Stability against breakup of charges (−2, −2, −1, +3, +2) of masses (10, 5, 1.5, 1, 1) in a plane

Five point charges move in a continuous plane, with H = Σ pᵢ²/2mᵢ + Σᵢ<ⱼ qᵢqⱼ/rᵢⱼ and ħ = 1. Particles 1 to 5 have charges −2, −2, −1, +3, +2 and masses 10, 5, 1.5, 1, 1. E is the bottom of the spectrum, at zero total momentum. Labels such as 14 name groups of particles. Is there a bound state, and by how much?

All bounds are rounded outwards (lower ones down, upper ones up), with T rounded up. Percentages come from the printed numbers and, except the first trial function's, are rounded down.

By the HVZ theorem the continuum starts at the lowest breakup into two fragments. A trial energy proves binding only against lower bounds on those. A fragment with no attraction counts as 0, and a pair with attraction −g/r and ν = 1/mᵢ + 1/mⱼ has −2g²/ν. Triples are bounded below by a verified local energy (Barta) or by their pairs, and quadruples by a splitting into triples. Upper bounds come from Gaussians or from their own breakups. Rounded outwards:
14: g = 6, ν = 1.1, energy [−65.455, −65.454]
15: g = 4, ν = 1.1, energy [−29.091, −29.090]
24: g = 6, ν = 1.2, energy −60
25: g = 4, ν = 1.2, energy [−26.667, −26.666]
34: g = 3, ν = 5/3, energy −10.8
35: g = 2, ν = 5/3, energy −4.8
124: [−92.947, −92.347], at least 41% below its pair 14
125: [−33.616, −33.347], at least 14% below its pair 15
134: [−68.478, −68.130], at least 4.0% below its pair 14
135: [−29.200, −29.090], not shown to be below its pair 15
145: [−65.560, −65.454], not shown to be below its pair 14
234: [−62.976, −62.566], at least 4.2% below its pair 24
235: [−26.771, −26.666], not shown to be below its pair 25
245: [−60.098, −60.000], not shown to be below its pair 24
345: [−10.820, −10.800], not shown to be below its pair 34
1234: [−95.330, −92.347]
1235: [−34.997, −33.347]
1245: [−129.999, −107.656]
1345: [−73.084, −70.254]
2345: [−67.300, −64.800]

The breakups are:
fragments | their charges | energy
1245 + 3 | +1, −1 | [−129.999, −107.656]
124 + 35 | −1, +1 | [−97.747, −97.147]
134 + 25 | 0, 0 | [−95.145, −94.796]
1234 + 5 | −2, +2 | [−95.330, −92.347]
235 + 14 | −1, +1 | [−92.226, −92.120]
234 + 15 | 0, 0 | [−92.067, −91.656]
135 + 24 | −1, +1 | [−89.200, −89.090]
1345 + 2 | +2, −2 | [−73.084, −70.254]
145 + 23 | +3, −3 | [−65.560, −65.454]
2345 + 1 | +2, −2 | [−67.300, −64.800]
245 + 13 | +3, −3 | [−60.098, −60.000]
125 + 34 | −2, +2 | [−44.416, −44.147]
1235 + 4 | −3, +3 | [−34.997, −33.347]
345 + 12 | +4, −4 | [−10.820, −10.800]
123 + 45 | −5, +5 | 0
The lowest is 1245 + 3. If the lowest breakup has oppositely charged fragments, their 1/r tail binds them. So it's enough to get below the breakups whose fragments aren't oppositely charged, which lie at or above −95.145 (134 + 25). The fragments 1245 + 3 already do, so the system is bound whatever a trial function gives.

A first trial function is exp(−Σ aᵢⱼrᵢⱼ²), with a₁₄ = 47, a₁₅ = 0.14, a₂₄ = 0.26, a₂₅ = 17, a₃₄ = 0.56, a₃₅ = 0.058 and the rest zero. Its kinetic energy is Σaν ≈ (47 × 1.1 + 0.14 × 1.1 + 0.26 × 1.2 + 17 × 1.2 + 0.56 × 5/3 + 0.058 × 5/3) ≈ 73.6. Each ⟨1/r⟩ is √(2π/Ω), where Ω is the pair's resistance in a network of conductances aᵢⱼ: Ω₁₂ = 2.230, Ω₁₃ = 1.658, Ω₁₄ = 0.02123, Ω₁₅ = 2.239, Ω₂₃ = 3.448, Ω₂₄ = 2.222, Ω₂₅ = 0.05844, Ω₃₄ = 1.638, Ω₃₅ = 3.450, Ω₄₅ = 2.231. The potential energy is 4 × 1.679 + 2 × 1.947 − 6 × 17.20 − 4 × 1.675 + 2 × 1.350 − 6 × 1.682 − 4 × 10.37 − 3 × 1.959 − 2 × 1.350 + 6 × 1.678 ≈ −146.7. The total, about −73.1, is 44% short of −129.999.

Sums of such Gaussians, with every aᵢⱼ locally optimized as a random search adds terms, under a growing cap on their widths, give in ball arithmetic the upper bounds U. Margins are relative, and rounded down.
Gaussians | U | margin below −129.999 | below −107.656 (no proof) | seconds
1 | −74.2 | −43.0% | −31.1% | 0.1
4 | −91.3 | −29.8% | −15.2% | 0.4
12 | −94.1 | −27.7% | −12.6% | 1.3
35 | −109.271 | −16.0% | 1.50% | 2.7
100 | −110.166 | −15.3% | 2.33% | 6.2
300 | −110.370 | −15.1% | 2.52% | 26

The system is bound, as argued above. But U doesn't get below −129.999, so no least binding energy is proved. A separate splitting of H into triples gives E ≥ −142.54, so the binding energy is at most 34.9.

In the last trial state (⟨1/r⟩ is rounded so as to raise the energy, and ⟨r⟩ is uncertified):
pairs | qᵢqⱼ | ⟨1/r⟩ | ⟨r⟩ | ⟨r⟩ of the pair alone
12 | +4 | 10.458 | 0.133 | –
13 | +2 | 3.9802 | 0.416 | –
14 | −6 | 18.965 | 0.106 | 0.0917
15 | −4 | 10.746 | 0.183 | 0.138
23 | +2 | 3.8828 | 0.423 | –
24 | −6 | 16.980 | 0.117 | 0.100
25 | −4 | 10.594 | 0.185 | 0.150
34 | −3 | 4.2908 | 0.420 | 0.278
35 | −2 | 4.3339 | 0.427 | 0.417
45 | +6 | 7.3810 | 0.214 | –
Its potential energy is thus V ≤ −220.72, and its kinetic energy is found to be T ≤ 69.382/m₁ + 56.975/m₂ + 3.1106/m₃ + 68.931/m₄ + 21.033/m₅. For other masses the same state, best dilated, gives E ≤ −V²/(4T). That proves binding if it's below each breakup whose fragments don't have opposite charges, since a 1/r tail binds any that do. For a fragment of three or more, lighter particles keep the lower bound, and ones f times as heavy at worst multiply it by f. For example:
change | T | E ≤ | those breakups ≥ | verdict
m₁ × 0.8 | 112.11 | −108.63 | −95.15 (134 + 25) | bound
m₁ × 1.25 | 108.99 | −111.74 | −112.27 (134 + 25) | undecided
m₂ × 0.8 | 113.22 | −107.57 | −94.08 (134 + 25) | bound
m₂ × 1.25 | 108.10 | −112.66 | −107.82 (15 + 234) | bound
m₃ × 0.8 | 110.89 | −109.83 | −95.15 (134 + 25) | bound
m₃ × 1.25 | 109.96 | −110.76 | −112.27 (134 + 25) | undecided
m₄ × 0.8 | 127.61 | −95.44 | −95.15 (134 + 25) | bound
m₄ × 1.25 | 96.585 | −126.09 | −112.27 (134 + 25) | bound
m₅ × 0.8 | 115.63 | −105.33 | −90.55 (134 + 25) | bound
m₅ × 1.25 | 106.17 | −114.71 | −100.48 (134 + 25) | bound